Borromean windows of AABB and its parts, in Gaussian wells

Particles move in the three-dimensional continuum at zero total momentum, with H = Σkᵢpᵢ² + gΣxᵢⱼ v(rᵢⱼ), p = −i∇ and v(r) = −exp(−r²). Here k = ħ²/2m is 1 for A and 1 for B, and x is 0 for AA, 1 for AB and 1 for BB. Like particles are bosons. For AAB, ABB and AABB, numbered as written, bound the critical g above which H has negative spectrum. Which can be bound while none of their parts is?

Bounds are rounded outwards (lower ones down, upper ones up), which can only narrow a proved window. The table's ratios come from the printed bounds, and are also rounded outwards.

Counting nodes at zero energy shows that p² + gv first binds at g₀ ∈ [2.684, 2.6841]. So a pair binds at g₀(kᵢ + kⱼ)/x, which is in [5.368, 5.369] for AB and [5.368, 5.369] for BB.
If the kinetic energy T is at least Σaᵢⱼpᵢⱼ², with each pᵢⱼ conjugate to rᵢⱼ, then H ≥ 0 for g ≤ g₀ min(a/x). The naive shares (kᵢ + kⱼ)/(number of bodies − 1) drop each pair's overall motion, and Hall and Post's (kᵢ + kⱼ)(mᵢ + mⱼ)/Σm do not. Better still, take a simplex with squared edges Dᵢⱼ, put (Dⱼₗ − Dᵢₗ)/2Dᵢⱼ of each spectator's pₗ into pᵢⱼ, match T whenever pᵢ = −pⱼ and the rest vanish, and tune D until a is nearly proportional to x. Shares and their equations are exact rationals, used unrounded, and decimals of a/x are rounded down. In the other direction, a trial state has negative energy above g = ⟨T⟩/⟨−Σxv⟩.

AAB. For AB, the naive a/x = 1 gives 2.684, and Hall and Post's 4/3 gives 3.578. Edges D₁₂ = 38 and D₁₃ = 26 give p₁₂ = (p₁ − p₂)/2 and p₁₃ = (p₁ − p₃)/2 − (3/13)p₂. Matching needs
a₁₂ + (361/338) a₁₃ = 2
(1/4) a₁₂ + (725/676) a₁₃ = 2
so T = (4/363) p₁₂² + (676/363) (p₁₃² + p₂₃²). Now a/x ≥ 1.862, and nothing binds up to 4.997. A Gaussian with ⟨r²⟩ ≈ (4.39, 3.00) has ⟨T⟩ ≤ 2.800 and ⟨Σxv⟩ ≤ −0.3849, so its energy is negative from g = 7.275.

ABB. For AB and BB, the naive a/x = (1, 1) gives 2.684, and Hall and Post's (4/3, 4/3) gives 3.578. Edges D₁₂ = 1 and D₂₃ = 1 give p₁₂ = (p₁ − p₂)/2 and p₂₃ = (p₂ − p₃)/2. Matching needs
(5/4) a₁₂ + (1/4) a₂₃ = 2
(1/2) a₁₂ + a₂₃ = 2
so T = (4/3) (p₁₂² + p₁₃²) + (4/3) p₂₃². Now a/x ≥ (4/3, 4/3), and nothing binds up to 3.578. A Gaussian with ⟨r²⟩ ≈ (3.00, 3.00) has ⟨T⟩ ≤ 3.000 and ⟨Σxv⟩ ≤ −0.5773, so its energy is negative from g = 5.197.

AABB. For AB and BB, the naive a/x = (2/3, 2/3) gives 1.789, and Hall and Post's (1, 1) gives 2.684. Edges D₁₂ = 98, D₁₃ = 75 and D₃₄ = 63 give p₁₂ = (p₁ − p₂)/2, p₁₃ = (p₁ − p₃)/2 − (23/150)p₂ − (2/25)p₄ and p₃₄ = (p₃ − p₄)/2. Matching needs
a₁₂ + 1.7074 a₁₃ ≈ 2
(1/4) a₁₂ + 1.4620 a₁₃ + (1/4) a₃₄ ≈ 2
0.7056 a₁₃ + a₃₄ = 2
so T ≈ 0.01170 p₁₂² + 1.165 (p₁₃² + p₁₄² + p₂₃² + p₂₄²) + 1.178 p₃₄². Now a/x ≥ (1.164, 1.178), and nothing binds up to 3.124. A Gaussian with ⟨r²⟩ ≈ (4.04, 3.10, 2.67) has ⟨T⟩ ≤ 4.375 and ⟨Σxv⟩ ≤ −0.9592, so its energy is negative from g = 4.562.

Sums of correlated Gaussians (their number and time in brackets) give upper bounds. The last column is the critical g relative to the g at which one of the cluster's pairs first binds, so it is at most 1.
cluster | critical g ≥ | ≤, small basis | ≤, large basis | ratio
AAB | 4.997 | 5.380 (8, 0.1 s) | 5.329 (32, 0.8 s) | [0.930, 0.993]
ABB | 3.578 | 4.282 (8, 0.1 s) | 4.262 (32, 0.7 s) | [0.666, 0.794]
AABB | 3.124 | 3.885 (10, 0.3 s) | 3.875 (48, 5.9 s) | [0.581, 0.722]
AAB is bound with no bound part for 5.329 < g ≤ 5.368. ABB is bound with no bound part for 4.262 < g ≤ 5.368. AABB has negative spectrum before any pair does, but ABB is only excluded up to 3.578, so which of them binds first is undecided.